A dilute two-dimensional Bose gas with three repulsive steps

Spinless bosons fill the plane, with ħ = mass = 1 and a pair potential v(r) that is 36 up to r = 0.2, 25 up to r = 0.4, 16 up to r = 1 and 0 beyond. We bound the ground-state energy per particle, e, in the thermodynamic limit, at the densities n = 0.002, n = 2×10⁻⁸, n = 5×10⁻²² and n = 10⁻³⁹.

Bounds on e are rounded outwards (lower ones down, upper ones up), and the gaps between them come from the printed numbers. Each k² is rounded down.

Solve ∇²f = vf outwards, with I₀(κr) and K₀(κr), κ = √v: κ = 6 gives f′/f = 3.077 at r = 0.2, κ = 5 gives f′/f = 3.610 at r = 0.4 and κ = 4 gives f′/f = 3.464 at r = 1. Matching ln(r/a) gives the scattering length a = exp(−1/3.464) = 0.7492. Energies marked * are in units of the dilute limit, 2πn/|ln na²|.

Dyson's lemma. If −∇²f + vf = k²f has f > 0 and f′ ≥ 0 up to R, then integrating along rays in the other particles' Voronoi cells gives H ≥ k²X/2, where X counts the particles with a neighbour within R. The others form a packing, so their share is at most 2/(√3 nR²) (Thue), and e ≥ k²(1 − share)/2.

From above, take such an f with f′(b) just above 0, scaled to 1 from b on. Its product over pairs has e = (n/2)∫g(v − ½∇²ln f) (Jackson–Feenberg). The bracket is nonnegative, and as f ≤ 1 the pair distribution obeys g ≤ f²/(1 − h)², with h = n∫(1 − f²). So e ≤ e₂/(1 − h)², where e₂ = (n/2)∫(f′² + vf²).

Quantity | n = 0.002 | n = 2×10⁻⁸ | n = 5×10⁻²² | n = 10⁻³⁹
na² | 0.00112 | 1.12×10⁻⁸ | 2.81×10⁻²² | 5.61×10⁻⁴⁰
R | 33 | 11000 | 6.7×10¹⁰ | 4.7×10¹⁹
k² | 0.000595 | 1.86×10⁻⁹ | 1.82×10⁻²³ | 2.01×10⁻⁴¹
packed share | 0.530 | 0.477 | 0.5145 | 0.523
e* ≥ | 0.0755 | 0.0708 | 0.0697 | 0.0689
b | 10 | 3000 | 2×10¹⁰ | 1.5×10¹⁹
h | 0.12580 | 0.03505 | 0.0133 | 0.00801
e₂* | 1.41417 | 1.13490 | 1.0440 | 1.02243
e* ≤ | 1.8505 | 1.2189 | 1.0724 | 1.0391

Cells (Lieb–Yngvason). In Neumann cells of side ℓ, keep a share η of the kinetic energy, with gap Δ = ηπ²/(2ℓ²), and turn the rest into UX, with U = (1 − η)k²/2. In the constant state |0⟩ of p particles, let q be the chance that a pair is within R, and q₀ ≤ 1 its value without walls. Then ⟨X⟩ ≥ x = p(q/q₀)(1 − (1 − q₀)^(p−1)), and counting pairs gives ⟨X²⟩/⟨X⟩ ≤ w = min(p, p(p − 1)q[2 + (p − 2)(4q₀ + (p − 3)q)]/x). Since X ≥ X|0⟩⟨0|X/⟨X⟩, the cell's energy Eₚ is at least the smaller root of E² − (Δ + Uw)E + ΔUx, and E₁ = 0. If Eₚ ≥ μp − c up to a p at which Eₚ ≥ μp, superadditivity extends that to all p, and e ≥ μ − c/(nℓ²). The tables show a few p, and their x, w and Eₚ* use unrounded inputs.

n = 0.002: ℓ = 31, R = 11, k² = 0.00821 and η = 0.66 give Δ* = 1.83, U* = 0.754 and q = 0.2843. Take μ* = 0.1886.
p | 2 | 3 | 4
x | 0.5687 | 1.369 | 2.240
w | 2.000 | 3.000 | 4.000
Eₚ* | 0.2547 | 0.5306 | 0.7564
Eₚ* − μ*p | −0.1225 | −0.0352 | 0.002
The worst of all p ≤ 4 is p = 1, so e* ≥ 0.1886 − 0.1886/1.922, which certifies 0.0904.

n = 2×10⁻⁸: ℓ = 10000, R = 3200, k² = 2.56×10⁻⁸ and η = 0.55 give Δ* = 3.95, U* = 0.839 and q = 0.2396. Take μ* = 0.2913.
p | 2 | 4 | 6
x | 0.4791 | 2.049 | 3.826
w | 2.000 | 4.000 | 6.000
Eₚ* | 0.2980 | 1.093 | 1.755
Eₚ* − μ*p | −0.2846 | −0.0722 | 0.0072
The worst of all p ≤ 6 is p = 1, so e* ≥ 0.2913 − 0.2913/2, which certifies 0.145.

n = 5×10⁻²²: ℓ = 6.3×10¹⁰, R = 2.1×10¹⁰, k² = 1.94×10⁻²² and η = 0.31 give Δ* = 6.09, U* = 1.06 and q = 0.2565. Take μ* = 0.4218.
p | 2 | 4 | 6
x | 0.5129 | 2.128 | 3.893
w | 2.000 | 4.000 | 6.000
Eₚ* | 0.4245 | 1.565 | 2.531
Eₚ* − μ*p | −0.4191 | −0.1222 | 0.0002
The worst of all p ≤ 6 is p = 1, so e* ≥ 0.4218 − 0.4218/1.9845, which certifies 0.209.

n = 10⁻³⁹: ℓ = 4.5×10¹⁹, R = 1.5×10¹⁹, k² = 2.03×10⁻⁴⁰ and η = 0.22 give Δ* = 7.71, U* = 1.14 and q = 0.2565. Take μ* = 0.4905.
p | 2 | 4 | 6
x | 0.5129 | 2.128 | 3.893
w | 2.000 | 4.000 | 6.000
Eₚ* | 0.4734 | 1.783 | 2.949
Eₚ* − μ*p | −0.5076 | −0.179 | 0.006
The worst of all p ≤ 6 is p = 2, so e* ≥ 0.4905 − 0.5076/2.025, which certifies 0.239.

Result | n = 0.002 | n = 2×10⁻⁸ | n = 5×10⁻²² | n = 10⁻³⁹
e* ≥, cells reoptimized for Temple's Ux(Δ − Uw)/(Δ − Ux) | 0.0762 | 0.109 | 0.184 | 0.222
best gap/upper bound | 95% | 88% | 81% | 77%